A ground-state bootstrap for the transverse-field Ising chain with second-neighbour bonds

Each site n ∈ ℤ has a spin ½, with Pauli matrices Xₙ, Yₙ, Zₙ, and

H = Σₙ [−XₙXₙ₊₁ − 0.5 XₙXₙ₊₂ − 1.5 Zₙ].

Without a trial state, bound ⟨XₙXₙ₊₂⟩ and the energy per site, e, in every translation-invariant ground state.

Bounds are rounded outwards (lower ones down, upper ones up). Widths and percentages come from the printed bounds.

A ground state is stationary and no local operator A can lower its energy, so ⟨[H, A]⟩ = 0 and ⟨A†[H, A]⟩ ≥ 0. Here

[H, Xₙ] = 2i(−1.5Yₙ),
[H, Yₙ] = 2i(1.5Xₙ − Xₙ₋₁Zₙ − ZₙXₙ₊₁ − 0.5Xₙ₋₂Zₙ − 0.5ZₙXₙ₊₂),
[H, Zₙ] = 2i(Xₙ₋₁Yₙ + YₙXₙ₊₁ + 0.5Xₙ₋₂Yₙ + 0.5YₙXₙ₊₂).

A semidefinite program over locally translation-invariant density matrices on four spins gives only ⟨XₙXₙ₊₂⟩ ≥ −1. Each line adds one equation, or the real part of one inequality, rescaled and with its strings translated to the origin. It was picked for its gain and brevity, from up to 12 violated ones tried at that step. Its value at the previous optimum and the program's new bound follow.
- A = Z₁X₂ + 2iZ₁Y₂: ⟨15Z₁ + 20X₁X₂ + 18X₁X₃ − 8X₁X₂Z₃ − 4X₁Z₂X₃ − 4X₁X₃Z₄⟩ ≥ 12 (was −18.00), and now ⟨XₙXₙ₊₂⟩ ≥ −0.310.
- A = 2X₂ + iY₂ + iZ₁Y₂: ⟨3Z₁ + 4X₁X₂ + 3Z₁Z₂ + 3X₁X₃ + X₁Z₂X₃ + 2Z₁X₂X₃ + Z₁X₂X₄⟩ ≥ 6 (was −0.62), and now ⟨XₙXₙ₊₂⟩ ≥ −0.168.
- A = 2X₁ + 2iY₁ − Z₁X₂: ⟨31Z₁ + 22X₁X₂ + 6Y₁Y₂ + 2X₁X₃ − 4X₁X₄ + 4X₁Z₂X₃ + 2Z₁X₂X₃ + 2X₁Z₃X₄⟩ ≥ 32 (was 30.33), and now ⟨XₙXₙ₊₂⟩ ≥ −0.133.
- A = 2X₁ + 2iY₁ + iZ₁Y₂: ⟨23Z₁ + 14X₁X₂ − 6Y₁Y₂ + 12X₁X₃ + 2X₁X₂Z₃ + 4X₁Z₂X₃ + 2X₁Z₂X₄⟩ ≥ 24 (was 22.78), and now ⟨XₙXₙ₊₂⟩ ≥ −0.111.

Starting afresh from ⟨XₙXₙ₊₂⟩ ≤ 1:
- A = 2X₂ + 2iY₂ − X₁Z₂: ⟨31Z₁ + 22X₁X₂ + 6Y₁Y₂ + 2X₁X₃ − 4X₁X₄ + 2X₁X₂Z₃ + 4X₁Z₂X₃ + 2X₁Z₂X₄⟩ ≥ 32 (was 2.00), and now ⟨XₙXₙ₊₂⟩ ≤ 0.848.
- A = 2X₁ + iY₁: ⟨15Z₁ + 4X₁X₂ + 2X₁X₃⟩ ≥ 12 (was 11.39), and now ⟨XₙXₙ₊₂⟩ ≤ 0.825.
- A = X₁Y₂: ⟨2Z₁ − 3X₁X₂ + 3Y₁Y₂ + X₁X₂Z₃ + 2X₁Z₂X₃ + X₁Z₂X₄⟩ = 0 (was −0.13), and now ⟨XₙXₙ₊₂⟩ ≤ 0.824.
- A = 2Z₁ − 2iY₁X₂ + Y₁Y₂: ⟨17Z₁ + 17X₁X₂ − 3Y₁Y₂ − 6Z₁Z₂ + 2X₁X₃ − 4X₁X₄ − 5X₁X₂Z₃ − 4X₁Z₂X₃ − X₁Z₂X₄ − 2X₁X₃Z₄⟩ ≥ 14 (was 13.79), and now ⟨XₙXₙ₊₂⟩ ≤ 0.807.

Starting afresh from e ≤ 1.662:
- A = X₁X₂ + iY₁X₂: ⟨6Z₁ + 2X₁X₂ − 3Z₁Z₂ + X₁X₃⟩ ≥ 3 (was −8.78), and now e ≤ 0.001.
- A = 2X₁ + 2iY₁ + X₁Z₂: ⟨15Z₁ + 20X₁X₂ + 8Y₁Y₂ + 12Z₁Z₂ + 10X₁X₃⟩ ≥ 24 (was −12.00), and now e ≤ −1.144.
- A = 3X₁ + iY₁: ⟨15Z₁ + 2X₁X₂ + X₁X₃⟩ ≥ 9 (was 1.96), and now e ≤ −1.233.

The state may be averaged over complex conjugation and over the Pauli strings that commute with H, which settles many equations. With the remaining ones that fit the window (for single strings A within it), and the inequalities of all A on k adjacent spins, the bounds are as follows. Widths are those of e, relative to the estimate |e| ≈ 1.88786 from the trial state below.

spins | k | equations | ⟨XₙXₙ₊₂⟩ | e | width / |e| | time
3 | 1 | 0 | −0.226 to 0.835 | −2.001 to −1.499 | 27% | 0.04 s
4 | 2 | 2 | −0.077 to 0.767 | −1.948 to −1.581 | 19% | 0.08 s
5 | 3 | 14 | 0.118 to 0.721 | −1.922 to −1.687 | 12% | 0.5 s
6 | 3 | 68 | 0.215 to 0.717 | −1.909 to −1.724 | 9.8% | 7 s

A matrix-product state of bond dimension 16 has ⟨XₙXₙ₊₂⟩ = 0.7053 and proves e ≤ −1.88786. On six spins:

conditions | ⟨XₙXₙ₊₂⟩
equations only | −0.775 to 0.789
equations, k = 1 | 0.069 to 0.750
equations, k = 2 | 0.135 to 0.735
equations, k = 3 | 0.215 to 0.717
e ≤ −1.88786 only | 0.492 to 0.804
equations, k = 3, e ≤ −1.88786 | 0.594 to 0.717

The interval from commutators, of width 0.502, is 1.6 times wider than the one from the trial energy, of width 0.312. On six spins positivity alone gives e ≥ −1.909, and commutators add nothing to these digits. Without a trial state, the best bounds are 0.215 ≤ ⟨XₙXₙ₊₂⟩ ≤ 0.717 and −1.909 ≤ e ≤ −1.724. They come from the first table's row for six spins. The programs' certificates are not printed.